Exactly solvable pieces for the spin-1/2 Heisenberg model on a bond-depleted kagome lattice, J = (1, 1, 1, 1)

Spins 1/2 sit on an infinite kagome lattice with 1/4 of its bonds removed. Its 2D cell has twelve sites (A1 to A3, B1 to B6, C1 to C3), and B2(0,−1) is B2 shifted by (0,−1) cells. Each cell's 18 bonds form four symmetry classes:
class 1, J₁ = 1: B1–B2, B3–B4, B5–B6 (making dimers)
class 2, J₂ = 1: A1–A2, A1–A3, A2–A3 (making triangles)
class 3, J₃ = 1: B1–C1, B2–C1, B3–C2, B4–C2, B5–C3, B6–C3 (making three-site paths)
class 4, J₄ = 1: A1–B1, A1–B3, A2–B2(0,−1), A2–B6(1,−1), A3–B4(−1,0), A3–B5 (making three-site paths)
H = Σ J Sᵢ·Sⱼ counts each bond once, with ħ = 1. Bound the ground-state energy per site, e.

Decimal bounds are rounded outwards (lower ones down, upper ones up). Gaps and percentages come from the printed numbers.

Let cₖ be the mean of ⟨S·S⟩ over class k. The classes have 1/4, 1/4, 1/2 and 1/2 bonds per site, so e = (1/4)c₁ + (1/4)c₂ + (1/2)c₃ + (1/2)c₄. An operator inequality on a small piece, averaged over its symmetry copies, constrains c₁, c₂, c₃ and c₄ in any state. Minimizing e under such constraints gives a lower bound. A piece's sites are numbered as listed, and a sum of spins shares its letter with its quantum number.

Single bonds allow −3/4 ≤ c₁, c₂, c₃, c₄ ≤ 1/4, so e ≥ −9/8, with the optimum c = (−3/4, −3/4, −3/4, −3/4).

Stars.
(a) On the two-arm star {C1, B1, B2}, K = S₂+S₃ and T = S₁+K give S₁·K = (1/2)T(T+1) − (1/2)K(K+1) − 3/8, with minimum −1 at (K, T) = (1, 1/2) (next 0 at (0, 1/2), then 1/2 at (1, 3/2)). Its two bonds of class 3 give 2c₃ ≥ −1, which the last optimum's −3/2 violates.
(b) On the three-arm star {B1, A1, B2, C1}, K = S₂+S₃+S₄ and T = S₁+K give S₁·K = (1/2)T(T+1) − (1/2)K(K+1) − 3/8, with minimum −5/4 at (K, T) = (3/2, 1) (next −3/4 at (1/2, 0), then 1/4 at (1/2, 1)). Its bonds 1–3 (class 1), 1–4 (class 3) and 1–2 (class 4) give c₁ + c₃ + c₄ ≥ −5/4, which the last optimum's −9/4 violates.
(c) On the four-arm star {A1, A2, A3, B1, B3}, K = S₂+S₃+S₄+S₅ and T = S₁+K give S₁·K = (1/2)T(T+1) − (1/2)K(K+1) − 3/8, with minimum −3/2 at (K, T) = (2, 3/2) (next −1 at (1, 1/2), then 0 at (0, 1/2)). Its bonds 1–2, 1–3 (class 2) and 1–4, 1–5 (class 4) give 2c₂ + 2c₄ ≥ −3/2, which the last optimum's −3 violates.
By (a), (b) and (c), e = (1/8)(2c₃) + (1/4)(c₁ + c₃ + c₄) + (1/8)(2c₂ + 2c₄) ≥ −1/8 − 5/16 − 3/16 = −5/8, now at c = (−1/4, −1/4, −1/2, −1/2).

Simplices.
(d) On the triangle {B1, B2, C1}, T = S₁+S₂+S₃ gives S₁·S₂ + S₁·S₃ + S₂·S₃ = (1/2)T(T+1) − 9/8, with minimum −3/4 at T = 1/2 (next 3/4 at 3/2). Its bonds 1–2 (class 1) and 1–3, 2–3 (class 3) give c₁ + 2c₃ ≥ −3/4, which the last optimum's −5/4 violates.
The new optimum also rests on a piece of an earlier kind.
(e) The three-arm star {A1, A2, B1, B3} has the levels of (b). Its bonds 1–2 (class 2) and 1–3, 1–4 (class 4) give c₂ + 2c₄ ≥ −5/4, which the last optimum's −5/4 just meets.
By (e) and (d), e = (1/4)(c₂ + 2c₄) + (1/4)(c₁ + 2c₃) ≥ −5/16 − 3/16 = −1/2, now at c = (−1/2, −1/4, −1/8, −1/2).

Pieces with weighted inner bonds.
(f) On the 5-site piece {A1, B1, B3, A2, A3}, K = S₄+S₅, L = S₂+S₃+K and T = S₁+L give 2S₁·L + S₄·S₅ = T(T+1) − L(L+1) + (1/2)K(K+1) − 3/2, with minimum −11/4 at (K, L, T) = (0, 1, 1/2) and (1, 2, 3/2) (next −7/4 at (1, 1, 1/2)). Its bonds 1–4, 1–5, 4–5 (class 2) and 1–2, 1–3 (class 4), counted with their weights, give 5c₂ + 4c₄ ≥ −11/4, which the last optimum's −13/4 violates.
The new optimum also rests on a piece of an earlier kind.
(g) The two-arm star {A1, B1, B3} has the levels of (a). Its two bonds of class 4 give 2c₄ ≥ −1, which the last optimum's −1 just meets.
By (g), (d) and (f), e = (3/20)(2c₄) + (1/4)(c₁ + 2c₃) + (1/20)(5c₂ + 4c₄) ≥ −3/20 − 3/16 − 11/80 = −19/40, now at c = (−1/4, −3/20, −1/4, −1/2).

Trial states give upper bounds.
Point the spins in a plane, with A1 at 0°, A2 at 120°, A3 at 240°, B1 at 180°, B2 at 300°, B3 at 180°, B4 at 60°, B5 at 60°, B6 at 300°, C1 at 60°, C2 at 300°, C3 at 180° in every cell. Then c₁ = (1/4)cos 120°, c₂ = (1/4)cos 120°, c₃ = (1/4)cos 120° and c₄ = (1/4)cos 180°, so e ≤ −1/4 = −0.25.
Put A3, B1, B2, B3 and B6 down and A1, A2, B4, B5, C1, C2 and C3 up in every cell. Then 2 of 3, 2 of 3, 4 of 6 and 6 of 6 bonds are antiparallel, so c = (−1/12, −1/12, −1/12, −1/4) and e ≤ −5/24 < −0.2083.
On each antiparallel bond, with i up and j down, now apply exp(−2iθ SˣᵢSʸⱼ), and write s = sin θ, u = cos θ. These gates commute, and a partner of spin S shortens a site's mean spin by u^(2S). Summing 2S over a site's partners gives m = 3 (A1, A2, B3, B6), 4 (A3), 2 (B1, B2, B4, B5, C1) and 1 (C2, C3). With g = uᵐ⁻¹, a gated bond's ⟨S·S⟩ is multiplied by gᵢgⱼ + s(gᵢ + gⱼ), and any other's by u^(2S) for each partner that its ends don't share:
  c₁ = (1/12)u² − (1/6)u³ − (1/6)su − (1/6)su²
  c₂ = (1/12)u⁴ − (1/6)u⁵ − (1/6)su² − (1/6)su³
  c₃ = (1/12)u − (1/6)u² − (1/12)s − (1/6)su − (1/12)su²
  c₄ = −(1/12)u³ − (1/6)u⁴ − (1/6)su − (1/4)su² − (1/12)su³
At s = 0.45, c ≈ (−0.17903, −0.15489, −0.19288, −0.34875) and e ≤ −0.3542.
Or isolate the bonds {A1, B3}, {A2, B2(0,−1)}, {A3, B5}, {B1, C1}, {B4, C2} and {B6, C3}, repeated in every cell. Rotation-averaged ground states make all other bonds vanish. So e ≤ (−6 × 3/4)/12 = −3/8 = −0.375.

Each row keeps the pieces above it, except in the last column. Gaps run from the exact fractions above to the −3/8 of the product of pieces, relative to its magnitude.
pieces added | inequalities kept for these pieces (the strongest for each left side) | e ≥ | gap | e ≥ from these and single bonds
single bonds | 8 | −1.1250 | 200% | −1.1250
stars | 10 | −0.6250 | 67% | −0.6250
simplices | 2 | −0.5000 | 33% | −0.6250
pieces with weighted inner bonds | 9 | −0.4750 | 27% | −0.5250
The last column also rests on:
  3c₂ ≥ −3/4, from equal weights on the triangle {A1, A2, A3}
  2c₁ + 3c₃ + 2c₄ ≥ −9/4, from weights 2 (1–2, 1–3, 1–4) and 1 (3–4) on the tailed triangle {B1, A1, B2, C1}
  for simplices, e = (1/2)c₄ + (1/4)(c₁ + 2c₃) + (1/12)(3c₂) ≥ −3/8 − 3/16 − 1/16 = −5/8
  for pieces with weighted inner bonds, e = (1/20)(−c₁) + (1/20)c₃ + (3/20)(2c₁ + 3c₃ + 2c₄) + (1/20)(5c₂ + 4c₄) ≥ −1/80 − 3/80 − 27/80 − 11/80 = −21/40
Of the inequalities kept in all rows together, twelve aren't printed above, as no bound in the table needs them.

So −0.4750 ≤ e ≤ −0.3750. The product of pieces, with c = (0, 0, −3/8, −3/8), leaves slack 1/4 in (g), 0 in (d) and 5/4 in (f). Multiplied by 3/20, 1/4 and 1/20, that is 37.5%, 0% and 62.5% of the gap of 1/10. With e ≤ −3/8, single bonds and the lettered inequalities force c₂ ≥ −0.417; −0.500 ≤ c₃ ≤ 0.200; −0.500 ≤ c₄ ≤ −0.166.

Varying J₄ alone also uses:
  3c₂ ≥ −3/4, as above
The bound is then a broken line:
J₄ | optimal c | e ≥
0 to 2/5 | (1/4, −1/4, −1/2, −3/8) | −1/4 − (3/16)J₄
2/5 to 2 | (−1/4, −3/20, −1/4, −1/2) | −9/40 − (1/4)J₄